Building the Kantorovich potential of three electrons on 10 sites of a square lattice

A finite lattice model has three electrons, at most one per site. The sites are A (0,0), B (1,0), C (2,0), D (0,1), E (1,1), F (2,1), G (0,2), H (1,2), J (2,2), K (2,3):

  A B C
  D E F
  G H J
      K

The Coulomb pair energy 36/r is rounded to w = 36, 25, 18, 16, 13, 12, 11, 10 at squared distances r² = 1, 2, 4, 5, 8, 9, 10, 13. The mean occupations are ρ = A 0.2, B 0.3, C 0.2, D 0.2, E 0.4, F 0.4, G 0.5, H 0.2, J 0.3, K 0.3. A plan is a mixture of configurations (lists of occupied sites) with these means, and V is the least mean repulsion of any plan. No quantum state with these occupations has less.

The pair energies are
   B  C  D  E  F  G  H  J  K
A 36 18 36 25 16 18 16 13 10
B    36 25 36 25 16 18 16 11
C       16 25 36 13 16 18 12
D          36 18 36 25 16 13
E             36 25 36 25 16
F                16 25 36 18
G                   36 18 16
H                      36 25
J                         36

Given any potential u on the sites, call a configuration's repulsion minus its sum of u its net energy. If c is the lowest of the 120 net energies, averaging gives V ≥ c + Σ u_i ρ_i. Start from the Fermi–Amaldi potential, 2/3 of Σ_{j≠i} w_ij ρ_j, rounded: u = A 38, B 42, C 40, D 47, E 50, F 43, G 35, H 52, J 44, K 32. The lowest is CDH, with c = 57 − 40 − 47 − 52 = −82, so V ≥ −82 + 125.5 = 43.5.

If every lowest configuration has at most k electrons in a set S, but ρ(S) > k, raising u on S by δ gains δ(ρ(S) − k), until a fuller configuration ties. Each step scans many sets for an S with a large gain. It lists the configurations that are lowest, then one that ties with them soonest and its present net energy.
1. S = EG has ρ = 0.9 but gets none from CDH. CEG has 2 there, at 63 − 40 − 50 − 35 = −62, so δ = 20/2 = 10. Now u = (38, 42, 40, 47, 60, 43, 45, 52, 44, 32), c = −82, V ≥ 52.5.
2. S = F has ρ = 0.4 but gets none from CDH, CEG. AFG has 1 there, at 50 − 38 − 43 − 45 = −76, so δ = 6. Now u = (38, 42, 40, 47, 60, 49, 45, 52, 44, 32), c = −82, V ≥ 54.9.
3. S = BDEFJK has ρ = 1.9 but gets 1 from AFG, AFH, CDH, CEG. BGJ has 2 there, at 50 − 42 − 45 − 44 = −81, so δ = 1. Now u = (38, 43, 40, 48, 61, 50, 45, 52, 45, 33), c = −83, V ≥ 55.8.
4. S = BEFK has ρ = 1.4 but gets at most 1 from AFG, AFH, BGJ, CDH, CDJ, CEG, EGJ. DFK has 2 there, at 49 − 48 − 50 − 33 = −82, so δ = 1. Now u = (38, 44, 40, 48, 62, 51, 45, 52, 45, 34), c = −84, V ≥ 56.2.
5. S = BEF has ρ = 1.1 but gets 1 from AFG, AFH, BGJ, CEG, DFK, EGJ, EGK. BFG has 2 there, at 57 − 44 − 51 − 45 = −83, so δ = 1. Now u = (38, 45, 40, 48, 63, 52, 45, 52, 45, 34), c = −85, V ≥ 56.3.
6. S = ABDE has ρ = 1.1 but gets 1 from AFG, AFH, BFG, BGJ, CEG, DFK, EGJ, EGK. AEK has 2 there, at 51 − 38 − 63 − 34 = −84, so δ = 1. Now u = (39, 46, 40, 49, 64, 52, 45, 52, 45, 34), c = −86, V ≥ 56.4.
7. S = BDEH has ρ = 1.1 but gets at most 1 from AEK, AFG, AFH, BFG, BGJ, CEG, DFK, EGJ, EGK. DFH has 2 there, at 68 − 49 − 52 − 52 = −85, so δ = 1. Now u = (39, 47, 40, 50, 65, 52, 45, 53, 45, 34), c = −87, V ≥ 56.5.
8. S = BCEFHJK has ρ = 2.1 but gets 2 from AEK, AFH, BFG, BGJ, CEG, DFH, DFK, EGJ, EGK. CEK has 3 there, at 53 − 40 − 65 − 34 = −86, so δ = 1. Now u = (39, 48, 41, 50, 66, 53, 45, 54, 46, 35), c = −89, V ≥ 56.6.

The lowest configurations can now be mixed into ρ, and such a plan attains the bound:
probability | configuration | repulsion | sum of u
0.2 | BGJ | 16 + 16 + 18 = 50 | 139
0.1 | AEK | 25 + 10 + 16 = 51 | 140
0.1 | AFH | 16 + 16 + 25 = 57 | 146
0.1 | BFG | 25 + 16 + 16 = 57 | 146
0.1 | CEG | 25 + 13 + 25 = 63 | 152
0.1 | CEK | 25 + 12 + 16 = 53 | 142
0.1 | DFH | 18 + 25 + 25 = 68 | 157
0.1 | DFK | 18 + 13 + 18 = 49 | 138
0.1 | EGJ | 25 + 25 + 18 = 68 | 157
Hence V = 0.2·50 + 0.1·51 + 0.1·57 + 0.1·57 + 0.1·63 + 0.1·53 + 0.1·68 + 0.1·49 + 0.1·68 = 56.6, which is 37.47 below the mean field, Σ_{i<j} w_ij ρ_i ρ_j = 94.07. Relative to that 37.47, the gap was 35% initially, 4.5% after step 2, 1.1% after step 4, 0.53% after step 6 and 0.27% after step 7.